Bounds on the pair-binding energy of a pentagonal bipyramid in the attractive Hubbard model

The seven sites have one orbital each, and the 15 bonds are 1–2–3–4–5–6, 1–5, 1–6, 1–7, 2–6, 2–7, 3–6, 3–7, 4–6, 4–7 and 5–7. The Hamiltonian is H = −Σ tᵢⱼhᵢⱼ + U Σ nᵢ↑nᵢ↓, where hᵢⱼ = Σσ (c†ᵢσ cⱼσ + h.c.) hops along a bond. The hopping tᵢⱼ is −0.5 on 1–2, 1–5, 2–3, 3–4 and 4–5, and −1 on the other bonds, with U = −8.

E(N) is the lowest energy of this finite lattice model with N electrons and any spin. We bound Δ = E(6) + E(4) − 2E(5).

Bounds are rounded outwards (lower ones down, upper ones up). Differences and percentages come from the printed numbers.

The one-electron levels are −2.7016, −0.8090 (twice), 0, 0.3090 (twice) and 3.7016, so five free electrons leave an open shell, with three in the two orbitals at −0.8090.

energy | N = 4 | N = 5 | N = 6 | second difference
free electrons | −7.0212 | −7.8302 | −8.6392 | 0.0000
least interaction energy | −16 | −16 | −24 | −8
best determinant found (upper bounds) | −18.050 | −19.386 | −25.963 | −5.241
Lanczos vector (upper bounds) | −18.343 | −19.878 | −26.725 | −5.312

The Lanczos vectors have spins 0, 1/2 and 0. To prove Δ < 0, a lower bound on E(5) must exceed the mean of its neighbours' upper bounds, −22.534. For each N we minimize ⟨H⟩ over moments for which ⟨A†B⟩ is a positive semidefinite matrix and ⟨A†(Σnᵢ − N)⟩ = 0, averaging over the 20 permutations of the sites that preserve H, and verify the dual solution in interval arithmetic. For N = 5 every multiplet has a member with total Sᶻ = ½, so that is fixed too. At odd N, operators that lead to an impossible sector are set to annihilate the state. Rung 0 draws A and B from 1, cᵢσ, nᵢ, nᵢ↑nᵢ↓, cᵢ↑cᵢ↓ and the spins Sᵢ, and each later rung adds a family, all together with adjoints, spin-rotated images and i ↔ j.

rung | added | most moments | seconds | E(4) ≥ | E(5) ≥ | E(6) ≥ | Δ ≥ | Δ ≤
0 | – | 49 | 0.1 | −23.022 | −23.831 | −32.640 | −15.906 | 2.594
1 | nᵢ↓cᵢ↑ on the 7 sites | 67 | 0.1 | −18.968 | −21.362 | −27.663 | −6.875 | −2.344
2 | c†ⱼ↓cᵢ↑cᵢ↓ on the 15 bonds | 161 | 0.2 | −18.816 | −21.097 | −27.460 | −6.520 | −2.874
3 | nᵢcⱼ↑ on the 15 bonds | 283 | 0.7 | −18.410 | −20.497 | −26.848 | −5.502 | −4.074
4 | c†ᵢσ cⱼσ′ and cᵢσ cⱼσ′ on the 15 bonds | 367 | 1.2 | −18.394 | −20.486 | −26.830 | −5.468 | −4.096
5 | c†ₖ↓cᵢ↑cᵢ↓ on the 6 pairs i, k two bonds apart | 413 | 1.4 | −18.372 | −20.339 | −26.796 | −5.412 | −4.390
6 | nᵢcₖ↑ on the 6 pairs i, k two bonds apart | 430 | 1.5 | −18.366 | −20.261 | −26.787 | −5.397 | −4.546
7 | Sᶻᵢcⱼ↑ + S⁻ᵢcⱼ↓ on the 15 bonds | 624 | 3.0 | −18.358 | −20.230 | −26.780 | −5.382 | −4.608

Rung 1 is the first to prove Δ < 0, so no chemical potential makes N = 5 the ground state. Moving one electron between two separate copies that hold 5 each lowers their total energy by 4.608 to 5.382. The last brackets on the three energies are 0.015, 0.352 and 0.055 wide, which makes that on Δ 0.774 wide, or 15% of the trial states' |Δ|.

Rung 7 gives these bounds when it is told less about the sector. With only the mean number fixed, it admits an equal mixture of 4 and 6 electrons, so no list of operators could prove Δ < 0.

rung 7 with | E(4) ≥ | E(5) ≥ | E(6) ≥ | Δ ≥ | Δ ≤
no condition on Sᶻ | −18.358 | −22.591 | −26.780 | −5.382 | 0.114
only ⟨Σnᵢ⟩ = N | −18.359 | −22.592 | −26.780 | −5.383 | 0.116

These are some of the last rung's uncertified moments, with the symmetry-averaged trial states' in brackets.

moment | N = 4 | N = 5 | N = 6
⟨n₁⟩ | 0.310 (0.287) | 0.716 (0.779) | 0.775 (0.758)
⟨n₆⟩ | 1.224 (1.282) | 0.710 (0.552) | 1.062 (1.106)
Σ⟨nᵢ↑nᵢ↓⟩ | 1.792 (1.795) | 1.875 (1.856) | 2.745 (2.750)

Around other electron numbers, rung 7 gives:

N | E(N) ≥ | E(N) ≤ | Δ ≥ | trial Δ | Δ ≤
2 | −9.604 | −9.603 | – | – | –
3 | −11.495 | −11.446 | −5.070 | −5.054 | −4.956
4 | −18.358 | −18.343 | 4.961 | 5.362 | 5.392
5 | −20.230 | −19.878 | −5.382 | −5.312 | −4.608
6 | −26.780 | −26.725 | 4.586 | 5.399 | 5.509
7 | −28.634 | −28.173 | −5.439 | −5.328 | −4.406
8 | −35.005 | −34.949 | 4.551 | 5.355 | 5.467
9 | −36.713 | −36.370 | – | – | –